The first electron miniband of a nonpolar ZnO/MgZnO superlattice with four layers in 3.2 nm

At zero in-plane momentum, an electron's envelope u(z) has H = −(d/dz) p (d/dz) + V, with p = (38.1/m) meV nm² for a relative mass m. These model layers repeat without end:

layer | material | d (nm) | V (meV) | m
1 | Mg0.3Zn0.7O | 0.5 | 420 | 0.3
2 | ZnO | 1 | 0 | 0.24
3 | Mg0.3Zn0.7O | 0.5 | 420 | 0.3
4 | Mg0.1Zn0.9O | 1.2 | 140 | 0.26

Enclose miniband 1 for all Bloch vectors, in meV.

All bounds are rounded outwards (lower ones down, upper ones up). Widths, gaps and percentages come from the printed bounds.

A free (Neumann) cut lets u jump, so it can only lower the levels. A hard (Dirichlet) one forces u = 0, and can only raise them. Neither leaves any dependence on the Bloch vector. Cutting all four interfaces leaves boxes with levels V + p(jπ/d)², from j = 0 if free and j = 1 if hard. Here p ≈ 127.00, 158.75, 127.00, 146.54 and pπ²/d² ≈ 5013.8, 1566.8, 5013.8, 1004.4. Rounded outwards, the free levels start 0, 140 and the hard ones 1145, 1567.

Cutting through the middles of layers 1 and 3 leaves two wells.

between layers | lowest free levels ≥ | lowest hard levels ≤
1 and 3 | 129.2, 940.8 | 631.6
3 and 1 | 216.7 | 613.9, 2059.5

Sorted, these put miniband 1 in [129.2, 613.9] and miniband 2 above 216.7, which doesn't separate them.

Each level is certified by a count. A layer's solution with end values u and w gives ⟨H − E⟩ = a(u² + w²) − 2buw, where q = √(|E − V|/p), a = pq cot qd and b = pq/sin qd (hyperbolic if E < V). Adding these forms gives an exact Schur complement, a cyclic matrix in which neighbouring interfaces couple by −b (the last by +b if u is antiperiodic). So the levels below E number Σ ⌊qd/π⌋, over layers with E > V, plus that matrix's negative pivots (Wittrick–Williams).

By Floquet theory the bottom of miniband 1 is the first periodic level. At E = 171.2, with p and q unrounded in the later columns:

layer | E − V | q | qd | a | b
1 | −248.8 | 1.3997 | 0.700 | 294.17 | 234.39
2 | 171.2 | 1.0385 | 1.038 | 97.11 | 191.33
3 | −248.8 | 1.3997 | 0.700 | 294.17 | 234.39
4 | 31.2 | 0.4614 | 0.554 | 109.37 | 128.59

From the interface before layer 1, the diagonal is 403.54, 391.28, 391.28, 403.54 and the corner entry −128.59. These rounded entries have pivots 404, 255, 248, 0.38, of the same signs as the exact ones, so the count is 0 + 0 = 0 and the bottom is above 171.2.

The top of miniband 1 is the first antiperiodic level. At E = 272.5:

layer | E − V | q | qd | a | b
1 | −147.5 | 1.0777 | 0.539 | 278.120 | 242.112
2 | 272.5 | 1.3102 | 1.310 | 55.470 | 215.259
3 | −147.5 | 1.0777 | 0.539 | 278.120 | 242.112
4 | 132.5 | 0.9509 | 1.141 | 63.859 | 153.278

From the interface before layer 1, the diagonal is 341.979, 333.590, 333.590, 341.979 and the corner entry 153.278. These rounded entries have pivots 342, 162, 47.9, −0.24, of the same signs as the exact ones, so the count is 0 + 1 = 1 and the top is below 272.5.

Bisecting on the same count gives the levels for each choice of cut:

cut at | bottom ≥ | top ≤ | excess over the last row's width | time
every interface | 0 | 1145 | 1032% | –
every barrier | 129.2 | 613.9 | 379% | 0.1 s
middle of layer 1 only | 163 | 309 | 44% | 63 ms on average
middle of layer 2 only | 171 | 346 | 73% | –
middle of layer 3 only | 163 | 309 | 44% | –
middle of layer 4 only | 171.29 | 272.48 | none to these digits | –
no cut | 171.29 | 272.48 | – | 22 ms

The free cut in layer 1 loses about 8.3 at the bottom. Adding γu² just after it and subtracting γu² just before it changes nothing in the uncut crystal, but makes the bound 169.18 at γ = 21, 171.29 at γ = 42 and 160.72 at γ = 84 meV nm. These γ are chosen from the uncut crystal's edge state, as about half, once and twice its p(du/dz)/u ≈ 42.0 there.

With no cut, the bottom is also at most 171.30 and the top at least 272.47, so the width lies in [101.17, 101.19]. Miniband 2 starts in [345.25, 345.26], so the gap above lies in [72.77, 72.79].